Stretching zero-point energy of 1-pentyne

Consider the 8 bonds to hydrogen of 1-pentyne (SMILES C#CCCC), with the dihedral C–C–C–C near 180°, leaving out all other motion: 1 is C–H (1.073 Å, a = 1.87 Å⁻¹); 2 and 3 are C–H (1.105 Å, a = 1.97 Å⁻¹); 4 and 5 are C–H (1.103 Å, a = 1.95 Å⁻¹); 6 is C–H (1.101 Å, a = 1.93 Å⁻¹); 7 and 8 are C–H (1.103 Å, a = 1.94 Å⁻¹). With Δrᵢ a bond's extension and aᵢ its Morse parameter, let xᵢ = aᵢΔrᵢ ∈ ℝ, pᵢ = −i∂/∂xᵢ and yᵢ = 1 − exp(−xᵢ). Wilson's kinetic matrix and B3LYP/def2-SVP force constants, rounded and without couplings under 0.4%, give symmetric matrices g and f. In cm⁻¹, H = p·gp + y·fy, with

p·gp = 63.4p₁² + 70.4(p₂² + p₃²) + 68.9(p₄² + p₅²) + 67.5p₆² + 68.2(p₇² + p₈²) − 3(p₂p₃ + p₄p₅) − 3.2(p₆p₇ + p₆p₈ + p₇p₈),
y·fy = 46300y₁² + 33000(y₂² + y₃²) + 34300(y₄² + y₅²) + 35700y₆² + 34900(y₇² + y₈²) + 580y₂y₃ + 530y₄y₅ + 370(y₆y₇ + y₆y₈ + y₇y₈).

Bound its lowest eigenvalue E. All claims are about this model, not about experiment.

Bounds, including any figure marked "at least", are rounded outwards (lower ones down, upper ones up); within lower bounds, ε and d·η/2 are rounded up, and the bonds' energies down. The percentages below come from the printed numbers.

Uncoupled, each bond would be a Morse oscillator with energy √(gᵢᵢfᵢᵢ) − gᵢᵢ/4, in all 1697.4567 + 2·1506.6047 + 2·1520.0681 + 1535.4619 + 2·1525.7332 = 12337.7306. Since |2gᵢⱼpᵢpⱼ| ≤ ε(gᵢᵢpᵢ² + gⱼⱼpⱼ²) for ε = |gᵢⱼ|/√(gᵢᵢgⱼⱼ), and likewise for f, paying for the cross terms leaves the shares (1, 0.978, 0.978, 0.978, 0.978, 0.952, 0.952, 0.952) of the gᵢᵢ and (1, 0.991, 0.991, 0.992, 0.992, 0.988, 0.988, 0.988) of the fᵢᵢ. So E ≥ 1697.45 + 2·1483.33 + 2·1497.34 + 1489.44 + 2·1480.01 = 12108.25, and with one quantum in bond 7 the next level is at least 14970.88.

Completing a square with any vector field F(x) gives p·gp ≥ div F − F·g⁻¹F. Take F = N(y − η) for a matrix N with diagonal d, so that div F = Σdᵢ(1 − yᵢ), and put η = f⁻¹d/2. What remains is a quadratic form, and

E ≥ tr N − d·η/2 whenever f − Nᵀg⁻¹N ⪰ 0.

For N = diag(1713.3, 1514.4, 1514.4, 1526.3, 1526.3, 1523.3, 1513.9, 1513.9) that matrix has the pivots 0.365, 408, 7.90, 473, 2.65, 1280, 941, 2.84, and E ≥ 12345.8 − 132.57. The choice N = √(gf) makes the matrix vanish. Its trace is half the sum of the harmonic frequencies 3029.0, 3033.3, 3052.7, 3067.1, 3095.8, 3113.3, 3127.3, 3426.6, which before their rounding is at least 12472.555. It has d = (1713.31, 1524.03, 1524.03, 1537.13, 1537.13, 1552.01, 1542.46, 1542.46) and η = (0.0185, 0.0229, 0.0229, 0.0222, 0.0222, 0.0215, 0.0219, 0.0219), whose unrounded values give d·η/2 ≤ 135.338.

From above, take the product of exp(−bᵢ(1 − mᵢ)xᵢ + bᵢyᵢ), with b = (27.02, 21.65, 21.65, 22.31, 22.31, 23, 22.62, 22.62) and means ⟨y⟩ = m = (0.0185, 0.0229, 0.0229, 0.0222, 0.0222, 0.0215, 0.0219, 0.0219). Its energy is 6101.44 (kinetic) + 6102.06 (variances) + 135.34 (m·fm). Ritz's method multiplies it by polynomials in y. Each distance below is to the best opposite bound, 12337.230376 or 12337.230378, relative to the anharmonic correction 135.338.

method | bound | distance | time
N diagonal | ≥ 12213.23 | 92% | 40 ms
N on bonds that meet (18 entries) | ≥ 12337.217 | 0.0099% | 30 ms
N full (64 entries) | ≥ 12337.217 | 0.0099% | 20 ms
degree 0 (1 function) | ≤ 12338.9 | 1.2% | 50 ms
degree 2 (45 functions) | ≤ 12337.256 | 0.019% | 50 ms
degree 4 (495 functions) | ≤ 12337.230416 | 3.0×10⁻⁵% | 80 ms
degree 6 (3003 functions) | ≤ 12337.230378 | 1.5×10⁻⁶% | 200 ms

Temple's inequality, with the variance 0.002466 at degree 6 and the next level's bound 14970.88, gives E ≥ 12337.230376. That beats the full N. So 12337.230376 ≤ E ≤ 12337.230378 for 1-pentyne, and the uncoupled value is too high by at least 0.50.

Forcing some entries of N to zero, and maximizing its trace again, shows what the 5 kinds of pair with the largest |NᵢⱼNⱼᵢ| are worth; the loss is the fall in the lower bound. Couplings are relative to the geometric mean of the diagonal, and the correlation of the y's is the Ritz state's.

pairs | bonds | in g | in f | correlation | loss
(6,7) (6,8) | C–H, C–H | −0.024 | 0.005 | −0.014 | 40
(7,8) | C–H, C–H | −0.023 | 0.005 | −0.014 | 28
(4,5) | C–H, C–H | −0.022 | 0.008 | −0.015 | 21
(2,3) | C–H, C–H | −0.021 | 0.009 | −0.015 | 19
(1,2) (1,3) | C–H, C–H | 0 | 0 | 0.000 | <0.3

For other masses, recalculate the full N, and the Ritz value at degree 6 with b and m adapted to the new g. A deuteron on bond 1 makes g₁₁ = 34.18 and 11889.204 ≤ E ≤ 11889.217. A deuteron on bond 2 makes g₂₂ = 37.97 and 11940.303 ≤ E ≤ 11940.317. A deuteron on bond 4 makes g₄₄ = 37.12 and 11936.049 ≤ E ≤ 11936.062. A deuteron on bond 6 makes g₆₆ = 36.37 and 11931.772 ≤ E ≤ 11931.786. A deuteron on bond 7 makes g₇₇ = 36.75 and 11934.438 ≤ E ≤ 11934.452. In this model deuterium therefore prefers bond 1 (C–H), by at least 42 cm⁻¹.

Gaps and ratios use the printed bounds unless stated. Intermediate decimals and uncertified values are each rounded from full precision. The final lower bound is from Temple's inequality.